A biaxial molecular magnet of spin 17/2 in a tilted field: bounds from sums of squares

A giant spin has the anisotropy D S_z² + E′(S_x² − S_y²), with D = −1 and E′ = −0.3, so that z is its easy axis and y its hard one. The Zeeman field is (4, 0, 8). On the 18 states of S = 17/2, with [S_x, S_y] = iS_z,
H = −0.3 S_x² + 0.3 S_y² − S_z² − 4 S_x − 8 S_z.
Bound the lowest eigenvalue E.

Bounds are rounded outwards (lower ones down, upper ones up). Gaps and percentages come from the printed numbers, unless stated otherwise.

A coherent state along the unit vector n has ⟨S_x²⟩ = 68 n_x² + 4.25, so ⟨H⟩ = −20.4 n_x² + 20.4 n_y² − 68 n_z² − 34 n_x − 68 n_z − 4.25. At n = (0.21, 0, √0.9559), E ≤ −143.774. At the unrounded minimum the curvatures of ⟨H⟩/S are 18.90 and 28.98, so harmonic fluctuations would lower its −143.7756 by (√28.98 − √18.90)²/4, to −144.0439 (uncertified). With m the projection on the unrounded best n, the states m = 15/2 and 13/2 lie 23.9 and 46.0 above m = 17/2, and |⟨17/2|H|13/2⟩| ≈ 3.67. Mixing m ≥ 13/2 gives E ≤ −144.0673, m ≥ 9/2 gives E ≤ −144.0726 and m ≥ 1/2 gives E ≤ −144.0727.

Berezin–Lieb. H is an integral over coherent-state projectors, which resolve the identity, of a function found by S_x → 9.5 n_x and S_x² → 9.5·10 n_x² − 4.75. So E is at least that function's minimum on the sphere. The function is −28.5 n_x² + 28.5 n_y² − 95 n_z² − 38 n_x − 76 n_z + 4.75. Adding 133.95 (n² − 1) and completing squares, E ≥ 4.75 − 133.95 − 19²/105.45 − 38²/38.95 ≥ −169.697.

Real squares. Adding 1.45 times the Casimir S_x² + S_y² + S_z² = 80.75 gives H + 117.0875 = 1.15 S_x² + 1.75 S_y² + 0.45 S_z² − 4 S_x − 8 S_z. Completing each square, E ≥ −117.0875 − 2²/1.15 − 4²/0.45 ≥ −156.122. Equality would need the sharp values S_x ≈ 1.74, S_y = 0 and S_z ≈ 8.89, against ΔS_x ΔS_y ≥ |⟨S_z⟩|/2 ≈ 4.445.

Complex squares are positive too, and bring in the commutators:
A = 1.1001 S_x + 1.3564 iS_y − 1.9474, A†A = 1.21022001 S_x² + 1.83982096 S_y² − 4.28466948 S_x − 1.49217564 S_z + 3.79236676,
B = 0.4001 S_z − 0.1052 iS_y − 3.3218, B†B = 0.01106704 S_y² + 0.16008001 S_z² − 0.04209052 S_x − 2.65810436 S_z + 11.03435524.
With 1.4001 times the Casimir,
H + 113.058075 = 1.1001 S_x² + 1.7001 S_y² + 0.4001 S_z² − 4 S_x − 8 S_z = A†A/1.1001 + B†B/0.4001 + r S_y² − 1.9474²/1.1001 − 3.3218²/0.4001,
where r = 1.7001 − 1.3564²/1.1001 − 0.1052²/0.4001 ≈ 2.7×10⁻⁵ > 0. So E ≥ −113.058075 − 1.9474²/1.1001 − 3.3218²/0.4001 ≥ −144.085.

Diagonalization gives E ≤ −144.072732, which is about 0.297 below the best coherent state's −143.7756. Gaps are shares of that 0.297. The ground state's unrounded moments give ⟨A†A/1.1001⟩ ≈ 0.00069, ⟨B†B/0.4001⟩ ≈ 0.011 and ⟨r S_y²⟩ ≈ 9.1×10⁻⁵. The harmonic estimate is too high by 9.7%. The best sums of squares of polynomials of degree d in the spin give these bounds, beside the (uncertified) moments of their dual solutions. Each row has its own certificate, which isn't printed, so d = 1 can beat the rounded squares above.
d | operators | E ≥ | gap | ⟨S_x²⟩ | ⟨S_y²⟩ | ⟨S_z²⟩ | ⟨S_x⟩ | ⟨S_z⟩ | time
1 | 4 | −144.084270 | 3.9% | 8.25 | 3.37 | 69.13 | 1.77 | 8.30 | 20 ms
2 | 9 | −144.072734 | 0.00067% | 8.20 | 3.40 | 69.15 | 1.77 | 8.30 | 40 ms
exact | – | −144.072733 | – | 8.20 | 3.40 | 69.15 | 1.77 | 8.30 | –

For other spins, with the linear terms multiplied by S/8.5, the energy, that scale and each method's gap are below. The row S = 17/2 uses the figures above, and the others unrounded ones.
S | E ≤ | scale | Berezin–Lieb | real squares | d = 1 | d = 2
2 | −8.064 | 0.0789 | 8596% | 3487% | 13% | 0.20%
4 | −32.017 | 0.145 | 8677% | 3868% | 7.7% | ≤0.01%
17/2 | −144.072 | 0.297 | 8628% | 4057% | 3.9% | 0.00067%
17 | −575.439 | 0.586 | 8580% | 4134% | 2.0% | ≤0.01%
34 | −2300.091 | 1.16 | 8555% | 4174% | 1.0% | ≤0.01%